Ground-state bootstrap of a loop of three Josephson junctions

Superconducting islands 1 and 2 and the ground, 0, are joined by the junctions 1–0, 1–2 and 2–0 (area 2). A junction of the default area, 1, has capacitance C and Josephson energy 4, in units of e²/2C. A further capacitance C joins each of 1–0 and 2–0. H = 4nᵀc⁻¹n + V, where c is the capacitance matrix in units of C, nⱼ = −i ∂/∂φⱼ counts Cooper pairs, with no cut-off, and
  V = −4 cos φ₁ − 8 cos φ₂ − 4 cos(φ₁ − φ₂).
Bound the ground energy E₀ on both sides.

Bounds, including derived ones, are rounded outwards (lower ones down, upper ones up). Gaps and growth factors come from the printed numbers.

Here c = [3, −1; −1, 4], so the charging energy is (16n₁² + 8n₁n₂ + 12n₂²)/11. The ground state is invariant under (φ₁, φ₂) → (−φ₁, −φ₂). For an angle θ, write i[H, θ] = 2κm with [θ, m] = i, and V′ = i[m, V]. The stationarity of m sin tθ is the recursion 2κt⟨m cos tθ m⟩ = ⟨V′ sin tθ⟩ − ½κt³⟨cos tθ⟩. For instance, at t = 1:
  θ = φ₁: κ = 16/11, m = n₁ + 0.25n₂, V′ = 4 sin φ₁ + 2 sin φ₂ + 3 sin(φ₁ − φ₂)
    ⟨m cos θ m⟩ = (44 − 16⟨cos φ₁⟩ + 33⟨cos φ₂⟩ − 44⟨cos 2φ₁⟩ − 22⟨cos(φ₁ + φ₂)⟩ + 22⟨cos(φ₁ − φ₂)⟩ − 33⟨cos(2φ₁ − φ₂)⟩)/64
  θ = φ₁ − φ₂: κ = 20/11, m = 0.6n₁ − 0.4n₂, V′ = 2.4 sin φ₁ − 3.2 sin φ₂ + 4 sin(φ₁ − φ₂)
    ⟨m cos θ m⟩ = 0.55 + 0.44⟨cos φ₁⟩ + 0.33⟨cos φ₂⟩ − 0.25⟨cos(φ₁ − φ₂)⟩ − 0.33⟨cos(2φ₁ − φ₂)⟩ − 0.44⟨cos(φ₁ − 2φ₂)⟩ − 0.55⟨cos(2φ₁ − 2φ₂)⟩
  θ = φ₂: κ = 12/11, m = (n₁ + 3n₂)/3, V′ = (4 sin φ₁ + 24 sin φ₂ − 8 sin(φ₁ − φ₂))/3
    ⟨m cos θ m⟩ = (66 + 22⟨cos φ₁⟩ − 9⟨cos φ₂⟩ − 11⟨cos(φ₁ + φ₂)⟩ + 11⟨cos(φ₁ − φ₂)⟩ − 66⟨cos 2φ₂⟩ − 22⟨cos(φ₁ − 2φ₂)⟩)/36

For a real periodic F, H is the local energy ε = (H exp F)/exp F plus a positive form in the operators ∂ⱼ − ∂ⱼF. Take
  F = 0.9 cos φ₁ + 1.7 cos φ₂ + 0.7 cos(φ₁ − φ₂)
  ∂₁F = −0.9 sin φ₁ − 0.7 sin(φ₁ − φ₂)
  ∂₂F = −1.7 sin φ₂ + 0.7 sin(φ₁ − φ₂)
  ε = (−1436 − 1956 cos φ₁ − 3758 cos φ₂ + 324 cos 2φ₁ + 306 cos(φ₁ + φ₂) − 1806 cos(φ₁ − φ₂) + 867 cos 2φ₂ + 378 cos(2φ₁ − φ₂) + 476 cos(φ₁ − 2φ₂) + 245 cos(2φ₁ − 2φ₂))/550
A sum of squares proves ε ≥ −11.9, so E₀ ≥ −11.9. With more harmonics,
  F = 1.04 cos φ₁ + 1.96 cos φ₂ + 1.13 cos(φ₁ − φ₂) − 0.05 cos 2φ₂ − 0.11 cos(2φ₁ − φ₂) − 0.12 cos(φ₁ − 2φ₂)
  ε = (−226200 − 206704 cos φ₁ − 362168 cos φ₂ + 47576 cos 2φ₁ + 42912 cos(φ₁ + φ₂) − 108232 cos(φ₁ − φ₂) + 108240 cos 2φ₂ − 220 cos(2φ₁ + φ₂) + 37512 cos(2φ₁ − φ₂) − 2080 cos(φ₁ + 2φ₂) + 61872 cos(φ₁ − 2φ₂) − 11760 cos 3φ₂ − 16016 cos(3φ₁ − φ₂) + 54541 cos(2φ₁ − 2φ₂) − 28040 cos(φ₁ − 3φ₂) + 300 cos 4φ₂ − 19888 cos(3φ₁ − 2φ₂) − 18764 cos(2φ₁ − 3φ₂) + 1200 cos(φ₁ − 4φ₂) + 1815 cos(4φ₁ − 2φ₂) + 2376 cos(3φ₁ − 3φ₂) + 1728 cos(2φ₁ − 4φ₂))/55000
Now ε ≥ −11.65, so E₀ ≥ −11.65.

At level L, an operator O combines products of up to L of V's exponentials, and of up to L − 1 with one nⱼ. Every state has ⟨O†O⟩ ≥ 0, and the ground state is stationary and has ⟨O†[H, O]⟩ ≥ 0 too. The least and greatest ⟨H⟩ that they allow bound E₀, by exactly checked semidefinite duals. The gap is from the lower bound to the best trial energy, relative to the zero-point energy, E₀ − min V ≈ 4.47.

L | operators | lower, from ⟨O†O⟩ alone | lower | upper | gap | seconds
1 | 9 | −11.81 | −11.78 | none | 0.057 | 0.07
2 | 33 | −11.5352 | −11.5278 | −10.85 | 4.6×10⁻⁴ | 0.3
3 | 75 | −11.52675 | −11.525817 | −11.511 | 1.3×10⁻⁵ | 4

Trial states give E₀ ≤ −11.26 (a product state) and E₀ ≤ −11.525758 (all |nⱼ| ≤ 15). With constraints left out at level 2:

restriction | lower | distance from the best trial energy grows by
only multiples of one term's angle | −11.5284 | ×1.3
⟨O†[H, O]⟩ ≥ 0 only at level 1, stationarity kept | −11.5349 | ×4.5
no product of two exponentials | −11.540 | ×7.0
no new operator uses φ₁ | −11.5300 | ×2.1
no new operator uses φ₂ | −11.5317 | ×2.9

The constraints bound other means too. The last two columns are uncertified.

mean of | certified at level 2, with ⟨H⟩ ≤ the trial energy | an optimum of ⟨O†O⟩ ≥ 0 at level 1 | product state
cos φ₁ | [0.83435, 0.83524] | 0.84 | 0.84
cos(φ₁ − φ₂) | [0.81638, 0.81724] | 0.82 | 0.75
cos φ₂ | [0.88239, 0.88276] | 0.88 | 0.89
n₁² | [0.7812, 0.7858] | 0.67 | 0.74
n₁n₂ | [−0.3242, −0.3220] | −0.27 | 0 within 10⁻⁴
n₂² | [1.1326, 1.1351] | 1.01 | 1.08

O = −sin φ₁ − sin φ₂ − 0.3 sin(φ₁ − φ₂) has zero mean, ⟨O[H, O]⟩ ≤ 2.762 and ⟨O²⟩ ≥ 0.67, so E₁ − E₀ ≤ 4.123 (diagonalization gives 3.960). With a flux phase of π/2 on junction 1–2 instead, level 2 and a trial state put E₀ in [−9.9456, −9.9438], higher by at least 1.58. With a flux phase of π on junction 1–2 instead, level 2 and a trial state put E₀ in [−6.4290, −6.4263], higher by at least 5.09. The harmonic approximation min V + ½Σω, with min V ≈ −16 and ω ≈ 4.31, 5.01, gives −11.34, which is provably too high.